Bound states of a waveguide junction with four leads

· · · · ↑ · · ·
· · · A B · · ·
· · · C D E · ·
↑ · F G H I J K
L M N · O P · ·
↓ · ↓ · Q · · ·

A to Q are unit squares. Each arrow continues its row or column to infinity. With hard walls, bound the eigenvalues λₙ of −∇² below the continuum.

Bounds are rounded outwards (lower ones down, upper ones up). Gaps and binding energies come from the printed numbers.

The leads are 1 wide, so the continuum's edge is π² = 9.869604. Hersch's method gives each shared border its own number p, and adds p∫ψ² over that border to the energy on one side and −p∫ψ² on the other, which changes nothing in total. Each piece then separates into intervals with these Robin coefficients at their ends (∞ at walls), and λ₁ is at least the lowest piece's level. The table gives each interval's two coefficients and its ground state, with rounded constants and coordinates measured within the piece, and adds up the exact levels, each rounded down.

piece | x ends: ground state | y ends: ground state | level ≥
A | (∞, −0.6): sin(1.05x) | (−0.7, ∞): sin(0.921(1−y)) | 1.10 + 0.84 = 1.94
B | (0.6, ∞): sin(1.88(1−x)) | (−1.3, 2.81): sinh(1.21(1−y) + 0.46) | 3.53 − 1.47 = 2.06
C | (∞, −0.4): sin(1.26x) | (−0.1, 0.7): cos(0.663y + 0.15) | 1.59 + 0.43 = 2.02
D | (0.4, 0.8): cos(1.03x − 0.37) | (0, 1.3): cos(0.943y) | 1.06 + 0.88 = 1.94
E | (−0.8, ∞): sin(0.759(1−x)) | (−0.5, ∞): sin(1.17(1−y)) | 0.57 + 1.35 = 1.92
F | (∞, −1.9): sinh(1.80x) | (2, ∞): sin(2.29(1−y)) | −3.24 + 5.23 = 1.99
G | (1.9, −0.9): sinh(0.733x + 0.41) | (∞, 0.1): sin(1.63y) | −0.54 + 2.66 = 2.12
H | (0.9, 0.4): cos(1.06x − 0.70) | (1.1, 0): cos(0.890(1−y)) | 1.12 + 0.79 = 1.91
I | (−0.4, 2.8): sin(0.834(1−x) + 0.29) | (0.9, 0.5): cos(1.11y − 0.68) | 0.69 + 1.22 = 1.91
J | (−2.8, 2.8): exp(−2.8x) | (∞, ∞): sin(πy) | −7.84 + 9.86 = 2.02
K | (−2.8, ∞): sinh(2.78(1−x)) | (∞, ∞): sin(πy) | −7.72 + 9.86 = 2.14
L | (∞, −1.5): sinh(1.29x) | (2.81, 2.81): cos(1.94y − 0.97) | −1.66 + 3.74 = 2.08
M | (1.5, −2.8): cosh(2.81x + 0.60) | (∞, ∞): sin(πy) | −7.88 + 9.86 = 1.98
N | (2.8, ∞): sin(2.43(1−x)) | (2.81, −2): sinh(1.99y + 0.88) | 5.89 − 3.95 = 1.94
O | (∞, 0.3): sin(1.74x) | (2.8, −1.1): sinh(0.948y + 0.35) | 3.03 − 0.90 = 2.13
P | (−0.3, ∞): sin(1.35(1−x)) | (∞, −0.9): sin(0.542y) | 1.82 + 0.29 = 2.11
Q | (∞, ∞): sin(πx) | (∞, −2.8): sinh(2.78y) | 9.86 − 7.72 = 2.14

The leads at B, L and N, with p = −2.81, have π² − 2.81² ≥ 1.97. So λ₁ ≥ 1.91.

Cutting off a lead 1.5 widths down with a Robin wall of coefficient κ leaves a tail that costs at least its threshold minus κ². So λₙ is at least the smaller of that and the cut region's n-th level, which finite elements bound by Lehmann–Goerisch. The same functions, with tails that decay at the rate κ, give upper bounds. Binding is the edge minus the upper bound.

n | κ | lower | upper | binding/edge | gap/binding
1 | 2.772 | 2.18348 | 2.18350 | 77.9% | 0.00026%
2 | 2.413 | 4.04445 | 4.04448 | 59.0% | 0.00052%
3 | 1.918 | 6.18916 | 6.18928 | 37.3% | 0.0033%
4 | 1.82 | 6.55284 | 6.55295 | 33.6% | 0.0033%
5 | 1.535 | 7.51071 | 7.51137 | 23.9% | 0.028%
6 | 1.297 | 8.18449 | 8.18471 | 17.1% | 0.013%
7 | 1.015 | 8.83857 | 8.83886 | 10.4% | 0.028%
8 | 0.2794 | 9.791417 | 9.791483 | 0.79% | 0.084%

Neumann cuts at the arrows' tails leave level 9 at or above 10.43, so exactly eight levels lie below the edge. The maps give the trial probabilities in percent (uncertified), with the sign of ψ, or ± where both signs matter.

n = 1, with under 1% in the leads:
 ·  ·  ·  2  3  ·  ·  ·
 ·  ·  · 10 25  6  ·  ·
 ·  · <1  6 27 14 <1 <1
<1 <1 <1  ·  4  3  ·  ·
 ·  ·  ·  · <1  ·  ·  ·

n = 2, with under 1% in the leads:
  ·   ·   ·  −9 −11   ·   ·   ·
  ·   ·   · −16 −13  +1   ·   ·
  ·   ·  <1  −2 +10 +19  +1  <1
 <1  <1  <1   ·  +9  +9   ·   ·
  ·   ·   ·   ·  <1   ·   ·   ·

n = 3, with 1% in the leads:
  ·   ·   ·  −8 −16   ·   ·   ·
  ·   ·   ·  ±8  ±7  −5   ·   ·
  ·   ·  +4 +28 +12  −8  −1  <1
 <1  <1  +1   ·  <1  −1   ·   ·
  ·   ·   ·   ·  <1   ·   ·   ·

n = 4, with 1% in the leads:
  ·   ·   ·  +7  +6   ·   ·   ·
  ·   ·   ·  +4 −12 −16   ·   ·
  ·   ·  <1  <1  ±7  ±8  <1  <1
 <1  <1  <1   · +23 +14   ·   ·
  ·   ·   ·   ·  +2   ·   ·   ·

n = 5, with 11% in the leads:
  ·   ·   ·  <1  +1   ·   ·   ·
  ·   ·   ·  <1  <1  +1   ·   ·
  ·   · +11  ±1  −1  +2  <1  <1
+18 +18 +36   ·  <1  <1   ·   ·
  ·   ·   ·   ·  <1   ·   ·   ·

n = 6, with 20% in the leads:
  ·   ·   ·  <1  <1   ·   ·   ·
  ·   ·   ·  <1  +1  <1   ·   ·
  ·   ·  −8  −2  +1  −3  −1  <1
+42  ±7 −14   ·  +1  <1   ·   ·
  ·   ·   ·   ·  <1   ·   ·   ·

n = 7, with 4% in the leads:
  ·   ·   ·  +2  −2   ·   ·   ·
  ·   ·   · +10  −9  ±2   ·   ·
  ·   ·  ±1  +8  −6 +24 +10  +1
 +2  −1  −6   ·  −9  ±2   ·   ·
  ·   ·   ·   ·  −1   ·   ·   ·

n = 8, with 49% in the leads:
  ·   ·   ·  ±2 +17   ·   ·   ·
  ·   ·   ·  −7  −5  <1   ·   ·
  ·   ·  +2  +4  +6  <1  <1  <1
 <1  <1  −1   ·  −3  −3   ·   ·
  ·   ·   ·   ·  −1   ·   ·   ·